Whole electrons as constraints: PCl⁺ as its bond stretches, (5e, 5o)

The bond length is set to r = 1.92, 3.8, 4.8 and 6.1 Å. At each point H is the Coulomb Hamiltonian of 5 electrons in the 5 active orbitals of a ²B₂ CASSCF/cc-pVDZ solution, with 13 inner orbitals (7 a₁, 3 b₁, 3 b₂) kept full. This finite model is defined by its integrals in double precision, and its lower bounds say nothing about the continuum.

The active orbitals are rotated to diagonalize their Löwdin population on one side of the bond, A (P), assigned to A if that exceeds ½, and made natural within each side. At 6.1 Å, A has orbitals 1, 2, 3 and 4 of these (C2v labels):
1 (a₁): P 3sσ
2 (b₂): P 3pπ
3 (a₁): P 3pσ
4 (b₁): P 3pπ
5 (a₁): Cl 3pσ

E(r) is H's lowest doublet eigenvalue, in millihartree (mEh) from −799.926 hartree, and the stretching energy is E(6.1 Å) − E(1.92 Å). Do the density-matrix lower bounds share out fractions of an electron, and what does it buy to forbid that?

Energy bounds are rounded outwards (lower ones down, upper ones up). The gaps and percentages that follow come from the printed numbers, and are rounded up where marked ≤.

⟨H⟩ is linear in the one- and two-electron density matrices (the moments), so its minimum under conditions that every state obeys is a lower bound, here certified in interval arithmetic. The minimizing moments are called the optimum. With annihilators a, occupations n = a†a and their total N, ⟨B†B⟩ ≥ 0 for any linear combination B of monomials aa (D), a†a† (Q) or a†a (G). For aaa (T1) or a†aa (T2), the three-electron terms cancel in ⟨B†B + BB†⟩ ≥ 0. With S_z = S = 1/2, the sum rules are ⟨X(N↑ − 3)⟩ = ⟨X(N↓ − 2)⟩ = ⟨XS₊⟩ = 0 for X = 1 or a†a.

A count K, meaning a sum of occupations with integer coefficients, has integer eigenvalues, so ⟨(K − j)(K − j − 1)⟩ ≥ 0 for every whole j. This cut is linear in the moments. It says that if ⟨K⟩ has the fractional part f, then K's variance is at least f(1 − f), where G only asks for 0.

Full CI gives a numerically exact trial state Ψ, and a stretching energy of 105.82 mEh. Each lower bound below is followed by its gap to the trial energy, as a share of that. N_A counts the active electrons on A, and is listed by its mean and variance (rounded and uncertified).
r | E ≤ | N_A in Ψ | E ≥ by DQG | its N_A | E ≥ by DQG+T1+T2 | its N_A
1.92 Å | −0.459 | 3.279, 0.225 | −1.650 (1.1%) | 3.285, 0.224 | −0.460 (≤ 0.00095%) | 3.279, 0.225
3.8 Å | 105.886 | 4.004, 0.009 | 102.91 (2.8%) | 4.003, 0.009 | 105.885 (≤ 0.00095%) | 4.004, 0.009
4.8 Å | 106.051 | 4.000, 0.000 | 103.05 (2.8%) | 4.000, 0.000 | 106.050 (≤ 0.00095%) | 4.000, 0.000
6.1 Å | 105.361 | 4.000, 0.000 | 102.36 (2.8%) | 4.000, 0.000 | 105.360 (≤ 0.00095%) | 4.000, 0.000
At 6.1 Å neither optimum clearly breaks the cut for N_A, but other counts can still be too sharp.

At 6.1 Å, Ψ has the leading weights |21101⟩ 0.981, |01121⟩ 0.016, |11021⟩ 0.0029 (digits are occupations), and the mean occupations 1.97, 1.00, 1.00, 0.04, 1.00. The DQG optimum has 1.95, 1.00, 0.99, 0.06, 1.00. A search over coefficients 0 and ±1 now adds, at first one at a time, cuts that are violated by over 0.001 (n with no arrow counts both spins). Each line describes the optimum under the cuts above it, only the first few are shown, and a sum marked ≈ was taken before rounding. From DQG, each line's cut is the best of up to six tried.

From DQG, where E ≥ 102.36:
K = n₁↑ + n₂↓ + n₃↓ + n₄↓ + n₅↓ − n₁↓ − n₂↑ − n₃↑ − n₄↑ has the mean −0.679 and the variance 0.191, below 0.321×0.679 = 0.218 (in Ψ, −0.663 and 0.231). Imposing ⟨K(K + 1)⟩ ≥ 0 gives E ≥ 102.72, with 12% of the gap closed.
K = n₁↑ + n₂↓ + n₄↓ has the mean 1.1667 and the variance 0.1309, below 0.1667×0.8333 = 0.1389 (in Ψ, 1.1691 and 0.1415). Imposing ⟨(K − 1)(K − 2)⟩ ≥ 0 gives E ≥ 102.78, with 14% of the gap closed so far.
K = n₁↑ + n₃ − n₁↓ − n₄↓ has the mean 0.9735 and the variance 0.0181, below 0.9735×0.0265 = 0.0258 (in Ψ, 0.9805 and 0.0222). Imposing ⟨K(K − 1)⟩ ≥ 0 gives E ≥ 102.81, with 15% of the gap closed so far.
K = n₁↓ + n₅↓ − n₁↑ has the mean 0.6797 and the variance 0.2133, below 0.6797×0.3203 = 0.2177 (in Ψ, 0.6647 and 0.2239). Imposing ⟨K(K − 1)⟩ ≥ 0 gives E ≥ 102.97, with 20% of the gap closed so far.

At 3.8 Å, the orbitals are 1 [P 3sσ, a₁], 2 [P 3pσ, a₁], 3 [P 3pπ, b₂], 4 [P 3pπ, b₁] and 5 [Cl 3pσ, a₁], with the first 4 on A. Ψ has the leading weights |21101⟩ 0.972, |01121⟩ 0.015, |22100⟩ 0.0064, |10121⟩ 0.0030, and the mean occupations 1.97, 1.00, 1.00, 0.04, 1.00. The DQG optimum has 1.95, 1.00, 1.00, 0.06, 1.00.

From DQG, where E ≥ 102.91:
K = n₁↑ + n₅↑ − n₁↓ has the mean 0.320 and the variance 0.200, below 0.320×0.680 = 0.218 (in Ψ, 0.336 and 0.224). Imposing ⟨K(K − 1)⟩ ≥ 0 gives E ≥ 103.43, with 17% of the gap closed.
K = n₁↑ + n₂ + n₅ has the mean 2.9747 and the variance 0.0156, below 0.9747×0.0253 = 0.0247 (in Ψ, 2.9809 and 0.0201). Imposing ⟨(K − 2)(K − 3)⟩ ≥ 0 gives E ≥ 103.49, with 19% of the gap closed so far.
K = n₁↑ + n₃↓ + n₄↓ has the mean 1.1500 and the variance 0.1231, below 0.1500×0.8500 = 0.1275 (in Ψ, 1.1521 and 0.1301). Imposing ⟨(K − 1)(K − 2)⟩ ≥ 0 gives E ≥ 103.50, with 20% of the gap closed so far.

The lower bounds after up to 25 such cuts each (at most 12 a round), with the share of each gap that the cut for N_A alone closes, and that all of them close (– if the search found none violated by over 0.001 at the start, or there was no gap):
r | DQG and cuts | N_A alone | all cuts | DQG+T1+T2 and cuts | N_A alone | all cuts
1.92 Å | −1.605 (1.1%) | – | 3.8% | −0.460 (≤ 0.00095%) | – | –
3.8 Å | 103.51 (2.2%) | – | 20% | 105.885 (≤ 0.00095%) | – | –
4.8 Å | 103.68 (2.2%) | – | 21% | 106.050 (≤ 0.00095%) | – | –
6.1 Å | 102.99 (2.2%) | – | 21% | 105.360 (≤ 0.00095%) | – | –

At 6.1 Å, DQG with cuts (3.2 s, the whole search included) is still looser than DQG+T1+T2 without (0.4 s). In this orbital space the stretching energy is at least 102.36 − (−0.459) = 102.819 mEh by DQG, and at least 105.360 − (−0.459) = 105.819 by DQG+T1+T2.